Bosons with frustrated hopping on the Shastry–Sutherland lattice at fixed chemical potential: moment bootstrap

Each site of the infinite Shastry–Sutherland lattice (a square lattice with orthogonal diagonals in every second square) holds any number of bosons, n = b†b. A site has 4 square bonds and 1 diagonal bond.
H = Σ_square (b_i†b_j + h.c.) + ½ Σ_diagonal (b_i†b_j + h.c.) + (5/2) Σ n_i(n_i − 1) − 3 Σ n_i.
Bound e, the lowest energy per site over all particle numbers.

Bounds and proved ranges are rounded outwards (lower ends down, upper ends up). Gaps come from the rounded bounds.

For a first lower bound, dropping (b_i + b_j)†(b_i + b_j) ≥ 0 from every bond leaves (5/2)n(n − 1) − (15/2)n on each site. For n = 0, 1, 2, … this convex function starts 0, −15/2, −10, −15/2, 0, so e ≥ −10.

Trial states give the upper bounds −5.617 from a mean-field product with ⟨n⟩ = 1.59 and |⟨b⟩| = 1.17; −5.676 from a product of clusters of 4 sites.

The bootstrap works with the moments of a large periodic lattice's ground state, which stays a ground state when averaged over the space group, complex conjugation and the global phase. Let 1 be a neighbour of site 0 across a square bond and 2 be a neighbour across a diagonal bond, and average over the choices. Then
e = −3⟨n⟩ + (5/2)⟨b†²b²⟩ + 4⟨b₀†b₁⟩ + ½⟨b₀†b₂⟩.
Minimizing this under constraints that the ground state obeys gives a lower bound. For any operators O, the matrix ⟨O†O′⟩ is positive (positivity), and ⟨[H, O]⟩ = 0 (stationarity). As no O can lower the energy, the matrix G(O, O′) = ½⟨O†[H, O′] + O′†[H, O]⟩ is positive too (stability). For example,
G(b, b) = 3⟨n⟩ − 5⟨b†²b²⟩ − 4⟨b₀†b₁⟩ − ½⟨b₀†b₂⟩
G(b†, b†) = −3 + 7⟨n⟩ + 5⟨b†²b²⟩ + 4⟨b₀†b₁⟩ + ½⟨b₀†b₂⟩
G(n, n) = −4⟨b₀†b₁⟩ − ½⟨b₀†b₂⟩
G(b², b²) = ⟨b†²b²⟩ − 10⟨b†³b³⟩ − 8⟨b₀†²b₀b₁⟩ − ⟨b₀†²b₀b₂⟩
G(b†b², b†b²) = −2⟨b†²b²⟩ − 12⟨b†³b³⟩ − 5⟨b†⁴b⁴⟩ − 8⟨b₀†²b₀b₁⟩ − ⟨b₀†²b₀b₂⟩ − 4⟨b₀†³b₀²b₁⟩ − ½⟨b₀†³b₀²b₂⟩
G(b†², b†²) = −2 + 56⟨n⟩ + 59⟨b†²b²⟩ + 10⟨b†³b³⟩ + 16⟨b₀†b₁⟩ + 2⟨b₀†b₂⟩ + 8⟨b₀†²b₀b₁⟩ + ⟨b₀†²b₀b₂⟩
G(b, b†b²) = −2⟨b†²b²⟩ − 5⟨b†³b³⟩ − 4⟨b₀†²b₀b₁⟩ − ½⟨b₀†²b₀b₂⟩

The first rung is positivity for the operators 1, b₀², b₀³, and b, b† and n on site 0 and its 5 neighbours. Later rungs add stationarity and stability, which grow with the moments in use, and these groups of operators with their adjoints (not counting any that the first rung has):
hops (10 operators): b_i†b_j, n_j on bonds at site 0
far (22 operators): b within two steps
cubics (52 operators): b_i, n_i b_i, n_i b_j, b_i†b_j² on the hops' bonds
pairs (21 operators): b_i², b_i b_j there
quartics (31 operators): b_i†²b_i², b_i†²b_i b_j, n_i n_j there
integers: ⟨O†(n₀ − m)(n₀ − m − 1)O′⟩ is positive, for m = 0…3 and O of degree 2 or less
Each dual certificate is checked in interval arithmetic. Its residual is controlled by a priori bounds ⟨b†ᵏbᵏ⟩ ≤ 2.5, 3.8, 4.8, 6.9, … for k = 1, 2, …, which follow from G(bᵏ, bᵏ) ≥ 0.

Each row keeps the earlier constraints. Where there was a choice, the first column shows the gap that each candidate would leave, and the best was taken. Gaps to −5.676 are relative to the size of the best trial state's hopping energy, which is 4.86.
gap if added | added | moments | largest matrix | e ≥ | gap | seconds (other candidates excluded)
– | first rung | 15 | 7 | −8.101 | 50% | 0.02
– | stationarity and stability | 30 | 7 | −8.101 | 50% | 0.03
hops 12%, far 50%, cubics 15%, pairs 50%, quartics 36%, integers 48% | hops | 66 | 17 | −6.268 | 12% | 0.05
far 12%, cubics 7.2%, pairs 8.8%, quartics 6.3%, integers 11% | quartics | 501 | 48 | −5.984 | 6.3% | 0.4
far 6.3%, cubics 5.8%, pairs 6.3%, integers 6.2% | cubics | 1339 | 48 | −5.959 | 5.8% | 4
far 4.5%, pairs 5.8%, integers 5.8% | far | 1782 | 48 | −5.894 | 4.5% | 7
pairs 4.5%, integers 4.5% | integers | 1782 | 48 | −5.893 | 4.5% | 6
– | pairs | 1782 | 48 | −5.891 | 4.4% | 7
The last rung has 205 stationarity equations. Its gap is 8.8% without stability, 7.2%* without quartics, 6.3% without hops, 6.2% without cubics, 5.8% without far, 4.6% without stationarity, 4.5% without integers and 4.5% without pairs. An asterisk means that the solver stalled short of the optimum, and the entry is the best that was certified with those constraints or some of them.

Some optimal moments of the first and last rungs follow. They are uncertified, and quantities at an optimum use their unrounded values. Extremizing a moment on the last rung, with the energy held below the best trial state's, proves a range for it. A dash marks a first-rung moment that isn't in e, or a range that wasn't calculated.
moment | first rung | last rung | proved range
⟨n⟩ | 1.80 | 1.62 | 1.48 to 1.73
⟨b†²b²⟩ | 1.44 | 1.57 | 1.26 to 1.83
⟨b₀†b₁⟩ | −1.80 | −1.41 | −1.49 to −1.19
⟨b₀†b₂⟩ | 1.800 | 1.328 | –
⟨n₀n₁⟩ | – | 2.499 | –
⟨b†³b³⟩ | – | 0.804 | –
At the last optimum, G(b, b†b²)² ≤ G(b, b) G(b†b², b†b²) reads 0.930² ≤ 1.96 × 2.69. The density is strictly between 1 and 2, which excludes a Mott insulator of integer filling. In all, −5.891 ≤ e ≤ −5.676. Fitted to the last rung's moments, the operator A ≈ b₀ + 0.58n₀b₀ + 0.51 Σ_square b_j + 0.41 Σ_diagonal b_j − 0.072n₀ Σ_square b_j − 0.1n₀ Σ_diagonal b_j + 0.093 Σ_square n_j b_j + 0.077 Σ_diagonal n_j b_j has ⟨A†A⟩ = 0.0040 before rounding, against 1.6 for its first term alone, so its square is a nearly tight constraint.

With stationarity, stability, hops, quartics and cubics added, at other chemical potentials:
coefficient of Σ n | e ≥ | trial state's e | ⟨n⟩
−1/2 | −2.56 | −2.33 | 0.88 to 1.24
−7/4 | −4.10 | −3.84 | 1.15 to 1.50
−17/4 | −8.15 | −7.84 | 1.68 to 2.02
−11/2 | −10.67 | −10.33 | 1.95 to 2.27